Frustrating spins 1/2 on a hexagonal bipyramid

All 8 sites have spin s = 1/2. H = Σ J Sᵢ·Sⱼ over 18 bonds:
J = 3 on 1–6, 2–3, 4–5
J = 2 on 1–2, 1–7, 1–8, 3–4, 3–7, 3–8, 5–6, 5–7, 5–8
J = x on 2–7, 2–8, 4–7, 4–8, 6–7, 6–8
As x rises from 0, bound the first point x* at which the ground state's total spin changes.

Bounds are rounded outwards (lower ones down, upper ones up), and the intercepts and slopes of the states' lines are rounded up. Percentages come from the printed bounds.

Write H = A + xB. For x ≤ 0, Lieb–Mattis applies to the sublattices {1,3,5} and {2,4,6,7,8}, of spins 3×1/2 = 3/2 and 5×1/2 = 5/2, so S = 1. Let E be the lowest energy with S = 1, and F that of the other 4 sectors. Certified diagonalization (<0.1 s) gives, at x = 0:
S | multiplets | energy ≥ | slope ⟨B⟩ ≤
0 | 14 | −7.634 | 0.357
1 | 28 | −10.104 | 1.419
2 | 20 | −6.202 | 1.452
3 | 7 | −0.487 | 1.480
4 | 1 | 6.749 | 1.501

Split B into solvable pieces, with S(…) summing spins:
  S(7,8)·S(2,4,6) ≥ −1×(3/2 + 1) = −2.5
So B ≥ −2.5. By Weyl, F ≥ −7.634 − 2.5x while E's state at x = 0 gives E ≤ −10.103 + 1.419x, so x* ≥ 2.469/3.919 ≥ 0.630.

E and F are concave, so they lie above their chords and below their states' lines ⟨A⟩ + x⟨B⟩. The spin holds while one of E's lines is under F's chords, and has changed once one of F's lines is under E's chords. A coarse scan first finds the spin changed at x = 2, so start there.
x = 2: E ≥ −7.336 with line −7.335 + 0.001x, and F ≥ −9.334 (S = 0) with line −7.333 − 0.999x.
  −10.103 + 1.419x minus F's chord is −2.469 at 0 and 2.069 at 2, so x* ≥ 2×2.469/4.538 ≥ 1.088.
  −7.333 − 0.999x minus E's chord is 2.771 at 0 and −1.995 at 2, so x* ≤ 2×2.771/4.766 ≤ 1.163.
x = 1.13: E ≥ −8.518 with line −10.083 + 1.386x, and F ≥ −8.464 (S = 0) with line −7.333 − 0.999x.
  [0, 1.13] is safe: at worst, at 1.13, −8.516 < −8.464.
  −10.083 + 1.386x minus F's chord is −0.05282 at 1.13 and 2.023 at 2, so x* ≥ 1.13 + 0.87×0.05282/2.07582 ≥ 1.1521.
  −7.333 − 0.999x minus E's chord is 0.05613 at 1.13 and −1.995 at 2, so x* ≤ 1.13 + 0.87×0.05613/2.05113 ≤ 1.1539.

So 1.1521 ≤ x* ≤ 1.1539. The width is 0.16% of the lower end, and Weyl's bound reached 55% of that end. To first order in x, S = 0 would cross at (−7.634 + 10.104)/(1.419 − 0.357) ≈ 2.33. Classical spins start to cant near 1.11. Further diagonalization finds a ground state with S = 0 at x = 1.16, 2 and 3; S = 1 at x = 4, 6, 10 and 20.